Effective mass along ∇y from the ground state's density, in a rectangular lattice with plane group pg

In the infinite continuum, H = −∇² + (∇²√ρ)/√ρ has ground state √ρ, where

ρ = 1 − 0.4 C₁ − 0.6 C₂ − 0.3 C₃
C₁ = cos x
C₂ = sin x cos y
C₃ = sin 2y

The coordinates are the phases of the reciprocal basis vectors, in which ∇² = ∂x² + 1.5∂y². For small k along ∇y the lowest band is φ|k|². Bound φ = m/m*, which is also a mean-field condensate's superfluid fraction at this density.

Bounds are rounded outwards (lower ones down, upper ones up). Percentages come from the printed numbers.

For periodic u, the state √ρ exp(iκ(y + u)) has energy κ²J, where J = ⟨ρ|∇(y + u)|²⟩ is a mean over the cell. The best u is exact to order κ², so φ = min J/1.5. Subdividing the cell proves 0.08 ≤ ρ ≤ 1.92, so φ ≥ 0.08. By Cauchy–Schwarz, any conserved current also gives a lower bound. A uniform one gives φ ≥ 1/⟨1/ρ⟩ ≥ 0.66, and straight streamlines (Leggett) the mean of each line's harmonic mean, φ ≥ 0.80. At fixed y, ρ averages to 1 − 0.3 sin 2y, so the best u(y) gives the harmonic mean of that, φ ≤ 0.96.

Any u has a residual r = ∇·ρ∇(y + u), and correcting it would lower J by exactly ⟨r (−∇·ρ∇)⁻¹ r⟩. Replacing ρ there by its extremes puts the minimum between J − R/0.08 and J − R/1.92, where R = ⟨r (−∇²)⁻¹ r⟩. These nine waves are needed, with −∇²f = tf:

wave | t | mean square
f₁ = sin x sin y | 2.5 | 1/4
f₂ = cos 2y | 6 | 1/2
f₃ = sin x cos y | 2.5 | 1/4
f₄ = sin 2x sin y | 5.5 | 1/4
f₅ = sin 2y | 6 | 1/2
f₆ = cos x cos 2y | 7 | 1/4
f₇ = cos 2x sin 2y | 10 | 1/4
f₈ = sin x cos 3y | 14.5 | 1/4
f₉ = sin 4y | 24 | 1/2

∇y·∇C₁ = 0, ∇y·∇C₂ = −1.5 f₁ and ∇y·∇C₃ = 3 f₂. So u = 0 has r = 0.9 f₁ − 0.9 f₂ and R = 0.9²×(1/4)/2.5 + 0.9²×(1/2)/6 ≈ 0.1485, giving −0.24 ≤ φ ≤ 0.95, which gains nothing from below. Next vary u in f₁ and f₂.

−∇·(C₁∇f₁) = (7/4) f₄
−∇·(C₂∇f₁) = (3/4) f₅ − (5/4) f₇
−∇·(C₃∇f₁) = −(1/4) f₃ − (11/4) f₈
−∇·(C₁∇f₂) = 6 f₆
−∇·(C₂∇f₂) = (3/2) f₃ + (9/2) f₈
−∇·(C₃∇f₂) = 6 f₉

With coefficients c₁ and c₂, J = 1.5 − 0.45 c₁ + 0.9 c₂ + 0.625 c₁² + 3 c₂². Near its minimum, u = 0.36 f₁ − 0.15 f₂ has J ≈ 1.352 and
r = −0.162 f₃ + 0.252 f₄ + 0.162 f₅ − 0.36 f₆ − 0.27 f₇ − 0.702 f₈ − 0.27 f₉.
Then R ≈ 0.0242 (its largest parts being 35% from f₈, 19% from f₆ and 12% from f₄), so 0.69 ≤ φ ≤ 0.90. The best u has the symmetry of ∇y·∇ρ, and all such waves up to a cutoff give:

symmetrized waves in u | J/1.5 ≤ | φ ≥ | φ ≤ | width/(1 − φ) | time
8 with t ≤ 6 | 0.90 | 0.73 | 0.89 | 127% | 1 ms
19 with t ≤ 15 | 0.883 | 0.831 | 0.881 | 40% | 0.9 ms
43 with t ≤ 33 | 0.877 | 0.862 | 0.877 | 12% | 23 ms
96 with t ≤ 74.5 | 0.8747 | 0.8726 | 0.8746 | 1.6% | 21 ms
214 with t ≤ 168 | 0.87432 | 0.87419 | 0.87432 | 0.10% | 18 ms
420 with t ≤ 326.5 | 0.8742927 | 0.8742852 | 0.8742924 | 0.0057% | 64 ms

So 1.1437821 ≤ m*/m ≤ 1.1437916. Second order in ρ − 1 gives 1 − 0.1485/1.5, which is provably too high, by about 21% of 1 − φ. Along ∇x, φ lies in [0.866, 0.867], so that direction is heavier.

Changing the modulation gives:

ρ | second order | certified φ
1 − 0.2 C₁ − 0.3 C₂ − 0.15 C₃ | 0.975 | [0.974, 0.975]
1 − 0.6 C₂ − 0.3 C₃ | 0.901 | [0.885, 0.886]
1 − 0.4 C₁ − 0.3 C₃ | 0.955 | [0.949, 0.950]
1 − 0.4 C₁ − 0.6 C₂ | 0.946 | [0.940, 0.941]